Two bosons and an impurity in a one-dimensional trap

Two identical bosons A of mass 1 and an atom B of mass 2 move on a continuous line, each in a harmonic trap with ħ = ω = 1. Pairs repel by gδ(x − x′), with g(AA) = 10 and g(AB) = 1. E is the third level of even parity of the internal motion, without the centre of mass's ½.

Bounds are rounded outwards (lower ones down, upper ones up). Gaps come from the printed numbers.

In mass-scaled coordinates this is a plane oscillator, where a pair of reduced mass μ makes a δ line of strength γ = g√μ: 10√(1/2) = 7.0711 for AA and 1√(2/3) = 0.81650 for AB. Each ordering fills a wedge of angle φ, with cos²φ = (1/2) × (2/3)/1² = 1/3 (54.736°) for AAB and cos²φ = (2/3) × (2/3)/2² = 1/9 (70.529°) for ABA. Free levels are 1, 3, 3, 5, 5, 5, 7, 7, …, and hard cores on all three pairs give 3 + 180°/70.529° in ABA, so 3 ≤ E ≤ 5.553.

In the free states with (2, 0) and (0, 2) quanta along and across AA, √π V = 7.0711 × [[1, 0], [0, 1/2]] + 2 × 0.81650 × [[1/3, 1/3], [1/3, 1/2]] ≈ [[7.615, 0.544], [0.544, 4.352]], with eigenvalues 4.264 and 7.703, so first order estimates 3 + 7.703/√π = 7.346, beyond even the hard-core value.

Weinstein weakens each line by letting it act on only n Hermite modes. With G their free resolvent, each negative eigenvalue of 1/γ + G(ε) is a level lifted above ε. Take ε = 3.98 and the mode exp(−x²/2), which leaves 3.48 for the motion across. On one line G = Γ(−1.49)/2Γ(−0.99) = −0.0119. Between lines √π G = Σⱼ C(2j, j) 4⁻ʲ cos²ʲφ/(2j + 1 − ε):
AA and AB: −1/2.98 − (1/6)/0.98 + (1/24)/1.02 + (5/432)/3.02 + (35/10368)/5.02 + …, so the whole series gives G = −0.2596
AB and the other AB: −1/2.98 − (1/18)/0.98 + (1/216)/1.02 + (5/11664)/3.02 + 4.17×10⁻⁵/5.02 + …, so G = −0.2187.
On AA and the normalized sum of the AB modes (whose coupling to AA gains √2), 1/γ + G = [[0.1414 − 0.0119, −0.3671], [−0.3671, 1.2247 − 0.0119 − 0.2187]], with eigenvalues −0.0053 and 1.13. Of three free levels under 3.98, two can stay, so E ≥ 3.98. At 4.03, [[0.159, −0.354], [−0.354, 1.029]] lifts zero of three, too few.

Rayleigh–Ritz with polynomials in each wedge's polar coordinates gives upper bounds. Gaps are relative to the shift from 3, about 1.28.
n | trial functions | lower | upper | gap | time
1 | hard cores | 3.98 | 5.56 | 123% | 70 ms
2 | 15 | 4.08 | 4.53 | 35% | 80 ms
4 | 45 | 4.268 | 4.283 | 1.2% | 90 ms
8 | 91 | 4.2799 | 4.2829 | 0.23% | 0.12 s
16 | 191 | 4.28203 | 4.28284 | 0.063% | 0.24 s
32 | 305 | 4.28258 | 4.28284 | 0.020% | 0.56 s
So 4.28258 ≤ E ≤ 4.28284. Eight modes give 3.551 without AA (whose trial ⟨V⟩ is 0.130) and 3.850 without AB (whose trial ⟨V⟩ is 0.374).

The same methods enclose the other low levels of this symmetry.
level | free | bounds (lower at n = 8) | all cores hard
lowest | 1 | [2.3784, 2.3796] | 1 + 180°/70.529° ≈ 3.552 in ABA
second | 3 | [3.839267, 3.839327] | 1 + 180°/54.736° ≈ 4.289 in AAB
fourth | 5 | [5.79989, 5.80009] | 3 + 180°/54.736° ≈ 6.289 in AAB
fifth | 5 | [6.1696, 6.1708] | 5 + 180°/70.529° ≈ 7.552 in ABA
sixth | 5 | [6.2189, 6.2234] | 1 + 360°/54.736° ≈ 7.577 in AAB

Scaling all couplings:
g(AA), g(AB) | lower at n = 16 | upper
1, 0.1 | 3.342302 | 3.342314
5, 0.5 | 3.94566 | 3.94607
20, 2 | 4.63976 | 4.64076
100, 10 | 5.30898 | 5.30930